From DQG towards DQG+T1+T2, one inequality at a time: xenon trioxide (XeO₃), (6e, 6o)

The model geometry is C3v, with these bond lengths in Å: each Xe–O 1.75. Angle: O1–Xe–O2 107°. H is the Coulomb Hamiltonian of 6 electrons in the 6 natural orbitals of a ¹A′ CASSCF/def2-SVP (core potential on Xe) solution, with 22 inner orbitals (14 a′, 8 a″) kept full. This finite model is defined by its integrals in double precision, and its lower bounds say nothing about the continuum.

Orbitals (Cs labels; main atomic weights):
1 (a′): π*(Xe–O); O 2p 56%, Xe 5p 38%
2 (a′): σ(Xe–O1); O1 2p 43%, O2/O3 2p 29%
3 (a″): σ(Xe–O2, Xe–O3); O2/O3 2p 67%, Xe 5p 23%
4 (a′): σ*(Xe–O); O 2p 54%, Xe 5p 23%
5 (a′): σ*(Xe–O1); Xe 5p 44%, O1 2p 23%
6 (a″): σ*(Xe–O2, Xe–O3); Xe 5p 44%, O2/O3 2p 37%

The determinant Φ with occupations |222000⟩ lies at −552.1775 hartree. E is H's lowest singlet eigenvalue, in millihartree (mEh) from there, and −E will be called the correlation energy. Starting from the DQG lower bound, how much does each short violated inequality of type T1 or T2 buy?

Energy bounds are rounded outwards (lower ones down, upper ones up). The gaps and percentages that follow come from the printed numbers.

⟨H⟩ is linear in the one- and two-electron density matrices (the moments), so its minimum under conditions that every state obeys is a lower bound, here certified in interval arithmetic. The minimizing moments are called the optimum. With annihilators a, occupations n = a†a and their total N, ⟨B†B⟩ ≥ 0 for any linear combination B of monomials aa (D), a†a† (Q) or a†a (G). For aaa (T1) or a†aa (T2), the three-electron terms cancel in ⟨B†B + BB†⟩ ≥ 0. The moments are spin-invariant, and obey the sum rules ⟨X(N − 6)⟩ = ⟨XS_z⟩ = 0 for X = 1 or a†a.

Full CI (95 ¹A′ functions) gives a state Ψ with the leading weights |222000⟩ 0.937, |121101⟩ 0.0087, |112110⟩ 0.0087, |211101⟩ 0.0057, |202020⟩ 0.0047, |220002⟩ 0.0047 and occupations 1.963, 1.954, 1.954, 0.053, 0.038, 0.038. Ψ proves E ≤ −72.4033 and is numerically exact, so a lower bound's gap to that is its own slack. DQG gives E ≥ −73.668, a gap of 1.7% of the correlation energy, and DQG+T1+T2 gives E ≥ −72.4081 (0.0066%, in 0.4 s). Each step below finds a few monomials that expose a violation in the last optimum, imposes the condition on all their combinations (a small block of its matrix), and minimizes again. Progress is given as a share of the way from DQG to DQG+T1+T2. Moments are uncertified, and those of the DQG optimum include the occupations 1.959, 1.955, 1.955, 0.052, 0.040, 0.040.

Step 1. The optimum violates T1 on orbitals 2 [σ(Xe–O1)], 3 [σ(Xe–O2, Xe–O3)], 4 [σ*(Xe–O)], 5 [σ*(Xe–O1)] and 6 [σ*(Xe–O2, Xe–O3)]. Take B₁ = a₆↑a₅↑a₃↓ and B₂ = a₅↑a₄↑a₂↓ (braces are anticommutators).
rounded mean of | Ψ | DQG
{B₁†, B₁} = n₃↓n₅↑n₆↑ + (1−n₃↓)(1−n₅↑)(1−n₆↑) = 1 − n₃↓ − n₅↑ − n₆↑ + n₃↓n₅↑ + n₃↓n₆↑ + n₅↑n₆↑ | 0.0090 | 0.0090
{B₂†, B₂} = n₂↓n₄↑n₅↑ + (1−n₂↓)(1−n₄↑)(1−n₅↑) | 0.0034 | 0.0007
{B₁†, B₂} = −[n₅↑ + (1−n₅↑)]a†₃↓a†₆↑a₄↑a₂↓ = −a†₃↓a†₆↑a₄↑a₂↓ | 0.0053 | 0.0044
In the last column the cross term's size exceeds the Cauchy–Schwarz limit √(0.0090×0.0007) = 0.0025. For B = B₁ − 2B₂, ⟨B†B + BB†⟩ = 0.0090 + 4×0.0007 − 4×0.0044 = −0.0058, against 0.0014 in Ψ. Then E ≥ −73.658, up by 0.010, and 0.8% of the way.

Step 2. The optimum violates T1 on orbitals 3 [σ(Xe–O2, Xe–O3)], 4 [σ*(Xe–O)], 5 [σ*(Xe–O1)] and 6 [σ*(Xe–O2, Xe–O3)]. Take B₁ = a₆↑a₅↑a₃↓ and B₂ = a₆↑a₄↑a₃↓.
rounded mean of | Ψ | after step 1
{B₁†, B₁} = n₃↓n₅↑n₆↑ + (1−n₃↓)(1−n₅↑)(1−n₆↑) = 1 − n₃↓ − n₅↑ − n₆↑ + n₃↓n₅↑ + n₃↓n₆↑ + n₅↑n₆↑ | 0.0090 | 0.0077
{B₂†, B₂} = n₃↓n₄↑n₆↑ + (1−n₃↓)(1−n₄↑)(1−n₆↑) | 0.0034 | 0.0000
{B₁†, B₂} = [n₃↓n₆↑ − (1−n₃↓)(1−n₆↑)]a†₅↑a₄↑ = −(1 − n₃↓ − n₆↑)a†₅↑a₄↑ | 0.0053 | 0.0035
In the last column B₂ has a mean square of about zero, which by Cauchy–Schwarz leaves no room for such a cross term. For B = B₁ − 2B₂, ⟨B†B + BB†⟩ = 0.0077 + 4×0.0000 − 4×0.0035 = −0.0063, against 0.0014 in Ψ. Then E ≥ −73.610, up by 0.048, and 4.6% of the way.

Step 3. The optimum violates T1 on orbitals 2 [σ(Xe–O1)], 3 [σ(Xe–O2, Xe–O3)], 4 [σ*(Xe–O)], 5 [σ*(Xe–O1)] and 6 [σ*(Xe–O2, Xe–O3)]. Take B₁ = a₅↑a₄↑a₃↓, B₂ = a₆↑a₄↑a₂↓ and B₃ = a₆↑a₅↑a₂↓.
rounded mean of | Ψ | after step 2
{B₁†, B₁} = n₃↓n₄↑n₅↑ + (1−n₃↓)(1−n₄↑)(1−n₅↑) = 1 − n₃↓ − n₄↑ − n₅↑ + n₃↓n₄↑ + n₃↓n₅↑ + n₄↑n₅↑ | 0.0105 | 0.0111
{B₂†, B₂} = n₂↓n₄↑n₆↑ + (1−n₂↓)(1−n₄↑)(1−n₆↑) | 0.0105 | 0.0107
{B₃†, B₃} = n₂↓n₅↑n₆↑ + (1−n₂↓)(1−n₅↑)(1−n₆↑) | 0.0090 | 0.0066
{B₁†, B₂} = [n₄↑ + (1−n₄↑)]a†₃↓a†₅↑a₆↑a₂↓ = a†₃↓a†₅↑a₆↑a₂↓ | 0.0039 | 0.0074
{B₁†, B₃} = −[n₅↑ + (1−n₅↑)]a†₃↓a†₄↑a₆↑a₂↓ = −a†₃↓a†₄↑a₆↑a₂↓ | 0.0053 | 0.0045
{B₂†, B₃} = [n₂↓n₆↑ − (1−n₂↓)(1−n₆↑)]a†₄↑a₅↑ = −(1 − n₂↓ − n₆↑)a†₄↑a₅↑ | −0.0053 | −0.0047
For B = B₁ − B₂ − B₃, the last column gives ⟨B†B + BB†⟩ = 0.0111 + 0.0107 + 0.0066 − 2×0.0074 − 2×0.0045 − 2×0.0047 = −0.0048, against 0.0010 in Ψ. Then E ≥ −73.548, up by 0.062, and 9.5% of the way.

Step 4. The optimum violates T2 on orbitals 1 [π*(Xe–O)], 2 [σ(Xe–O1)], 3 [σ(Xe–O2, Xe–O3)], 4 [σ*(Xe–O)], 5 [σ*(Xe–O1)] and 6 [σ*(Xe–O2, Xe–O3)]. Take B₁ = a†₁↓a₅↓a₂↑, B₂ = a†₁↓a₆↓a₃↑ and B₃ = a†₁↓a₄↓a₁↑.
rounded mean of | Ψ | after step 3
{B₁†, B₁} = (1−n₁↓)n₂↑n₅↓ + n₁↓(1−n₂↑)(1−n₅↓) = n₁↓ − n₁↓n₂↑ − n₁↓n₅↓ + n₂↑n₅↓ | 0.0120 | 0.0111
{B₂†, B₂} = (1−n₁↓)n₃↑n₆↓ + n₁↓(1−n₃↑)(1−n₆↓) | 0.0120 | 0.0110
{B₃†, B₃} = n₁↑(1−n₁↓)n₄↓ + (1−n₁↑)n₁↓(1−n₄↓) | 0.0109 | 0.0032
{B₁†, B₂} = [(1−n₁↓) + n₁↓]a†₂↑a†₅↓a₆↓a₃↑ = a†₂↑a†₅↓a₆↓a₃↑ | 0.0032 | 0.0031
{B₁†, B₃} = [(1−n₁↓) + n₁↓]a†₂↑a†₅↓a₄↓a₁↑ = a†₂↑a†₅↓a₄↓a₁↑ | 0.0066 | 0.0048
{B₂†, B₃} = [(1−n₁↓) + n₁↓]a†₃↑a†₆↓a₄↓a₁↑ = a†₃↑a†₆↓a₄↓a₁↑ | −0.0066 | −0.0047
For B = B₁ − B₂ − 2B₃, the last column gives ⟨B†B + BB†⟩ = 0.0111 + 0.0110 + 4×0.0032 − 2×0.0031 − 4×0.0048 − 4×0.0047 = −0.0093, against 0.0084 in Ψ. Then E ≥ −73.525, up by 0.023, and 11% of the way.

Step 5. The optimum violates T1 on orbitals 2 [σ(Xe–O1)], 3 [σ(Xe–O2, Xe–O3)], 4 [σ*(Xe–O)], 5 [σ*(Xe–O1)] and 6 [σ*(Xe–O2, Xe–O3)]. Take B₁ = a₅↑a₄↑a₂↓ and B₂ = a₆↑a₄↑a₃↓.
rounded mean of | Ψ | after step 4
{B₁†, B₁} = n₂↓n₄↑n₅↑ + (1−n₂↓)(1−n₄↑)(1−n₅↑) = 1 − n₂↓ − n₄↑ − n₅↑ + n₂↓n₄↑ + n₂↓n₅↑ + n₄↑n₅↑ | 0.0034 | 0.0022
{B₂†, B₂} = n₃↓n₄↑n₆↑ + (1−n₃↓)(1−n₄↑)(1−n₆↑) | 0.0034 | 0.0022
{B₁†, B₂} = [n₄↑ + (1−n₄↑)]a†₂↓a†₅↑a₆↑a₃↓ = a†₂↓a†₅↑a₆↑a₃↓ | 0.0032 | 0.0029
In the last column the cross term's size exceeds the Cauchy–Schwarz limit √(0.0022×0.0022) = 0.0022. For B = B₁ − B₂, ⟨B†B + BB†⟩ = 0.0022 + 0.0022 − 2×0.0029 = −0.0014, against 0.0004 in Ψ. Then E ≥ −73.504, up by 0.021, and 13% of the way.

Step 6. The optimum violates T2 on orbitals 1 [π*(Xe–O)], 2 [σ(Xe–O1)] and 3 [σ(Xe–O2, Xe–O3)]. Take B₁ = a†₃↓a₂↑a₁↑, B₂ = a†₂↓a₃↑a₁↑ and B₃ = a†₁↓a₃↑a₂↑.
rounded mean of | Ψ | after step 5
{B₁†, B₁} = n₁↑n₂↑(1−n₃↓) + (1−n₁↑)(1−n₂↑)n₃↓ = n₃↓ + n₁↑n₂↑ − n₁↑n₃↓ − n₂↑n₃↓ | 0.0126 | 0.0118
{B₂†, B₂} = n₁↑(1−n₂↓)n₃↑ + (1−n₁↑)n₂↓(1−n₃↑) | 0.0126 | 0.0118
{B₃†, B₃} = (1−n₁↓)n₂↑n₃↑ + n₁↓(1−n₂↑)(1−n₃↑) | 0.0062 | 0.0100
{B₁†, B₂} = −[n₁↑ + (1−n₁↑)]a†₂↑a†₂↓a₃↓a₃↑ = −a†₂↑a†₂↓a₃↓a₃↑ | −0.0047 | −0.0059
{B₁†, B₃} = [n₂↑ + (1−n₂↑)]a†₁↑a†₁↓a₃↓a₃↑ = a†₁↑a†₁↓a₃↓a₃↑ | 0.0071 | 0.0098
{B₂†, B₃} = −[n₃↑ + (1−n₃↑)]a†₁↑a†₁↓a₂↓a₂↑ = −a†₁↑a†₁↓a₂↓a₂↑ | −0.0071 | −0.0098
For B = B₁ − B₂ − 2B₃, the last column gives ⟨B†B + BB†⟩ = 0.0118 + 0.0118 + 4×0.0100 + 2×0.0059 − 4×0.0098 − 4×0.0098 = −0.0030, against 0.0026 in Ψ. Then E ≥ −73.501, up by 0.003, and 13% of the way.

Step 7. The optimum violates T1 on orbitals 1 [π*(Xe–O)], 2 [σ(Xe–O1)], 3 [σ(Xe–O2, Xe–O3)], 4 [σ*(Xe–O)], 5 [σ*(Xe–O1)] and 6 [σ*(Xe–O2, Xe–O3)]. Take B₁ = a₆↑a₂↑a₁↑, B₂ = a₅↑a₃↑a₁↑ and B₃ = a₄↑a₃↑a₁↑.
rounded mean of | Ψ | after step 6
{B₁†, B₁} = n₁↑n₂↑n₆↑ + (1−n₁↑)(1−n₂↑)(1−n₆↑) = 1 − n₁↑ − n₂↑ − n₆↑ + n₁↑n₂↑ + n₁↑n₆↑ + n₂↑n₆↑ | 0.00930 | 0.00907
{B₂†, B₂} = n₁↑n₃↑n₅↑ + (1−n₁↑)(1−n₃↑)(1−n₅↑) | 0.00930 | 0.00907
{B₃†, B₃} = n₁↑n₃↑n₄↑ + (1−n₁↑)(1−n₃↑)(1−n₄↑) | 0.00953 | 0.00673
{B₁†, B₂} = [n₁↑ + (1−n₁↑)]a†₂↑a†₆↑a₅↑a₃↑ = a†₂↑a†₆↑a₅↑a₃↑ | 0.00214 | 0.00280
{B₁†, B₃} = [n₁↑ + (1−n₁↑)]a†₂↑a†₆↑a₄↑a₃↑ = a†₂↑a†₆↑a₄↑a₃↑ | −0.00581 | −0.00499
{B₂†, B₃} = [n₁↑n₃↑ − (1−n₁↑)(1−n₃↑)]a†₅↑a₄↑ = −(1 − n₁↑ − n₃↑)a†₅↑a₄↑ | 0.00581 | 0.00499
For B = 2B₁ − 2B₂ + 3B₃, the last column gives ⟨B†B + BB†⟩ = 4×0.00907 + 4×0.00907 + 9×0.00673 − 8×0.00280 − 12×0.00499 − 12×0.00499 = −0.00903, against 0.00361 in Ψ. Then E ≥ −73.497, up by 0.004, and 14% of the way.

Step 8. The optimum violates T1 on orbitals 1 [π*(Xe–O)], 2 [σ(Xe–O1)], 3 [σ(Xe–O2, Xe–O3)], 4 [σ*(Xe–O)] and 6 [σ*(Xe–O2, Xe–O3)]. Take B₁ = a₄↑a₂↑a₁↑ and B₂ = a₆↑a₃↑a₁↑.
rounded mean of | Ψ | after step 7
{B₁†, B₁} = n₁↑n₂↑n₄↑ + (1−n₁↑)(1−n₂↑)(1−n₄↑) = 1 − n₁↑ − n₂↑ − n₄↑ + n₁↑n₂↑ + n₁↑n₄↑ + n₂↑n₄↑ | 0.0095 | 0.0067
{B₂†, B₂} = n₁↑n₃↑n₆↑ + (1−n₁↑)(1−n₃↑)(1−n₆↑) | 0.0036 | 0.0030
{B₁†, B₂} = [n₁↑ + (1−n₁↑)]a†₂↑a†₄↑a₆↑a₃↑ = a†₂↑a†₄↑a₆↑a₃↑ | −0.0058 | −0.0051
In the last column the cross term's size exceeds the Cauchy–Schwarz limit √(0.0067×0.0030) = 0.0045. For B = 2B₁ + 3B₂, ⟨B†B + BB†⟩ = 4×0.0067 + 9×0.0030 − 12×0.0051 = −0.0074, against 0.0008 in Ψ. Then E ≥ −73.471, up by 0.026, and 16% of the way.

Some later steps, taken in the same way:
step | type | the block's lowest eigenvalue | E ≥ | of the way | gap over −E
10 | T1 | −0.00055 | −73.453 | 17% | 1.4%
15 | T2 | −0.00058 | −73.339 | 26% | 1.3%
20 | T1 | −0.00054 | −73.271 | 32% | 1.2%
30 | T2 | −0.00030 | −73.175 | 39% | 1.1%
40 | T1 | −0.00020 | −73.119 | 44% | 0.99%

At step 10, withdrawing the block of step 1, 2, 3, 4, 5, 6, 7 or 8 would cost 0.005, 0.071, 0.007, 0.042, under 0.001, 0.002, 0.029 or 0.024 mEh. After step 40, the whole matrices still have an eigenvalue of −0.0014 in T1 and −0.0024 in T2.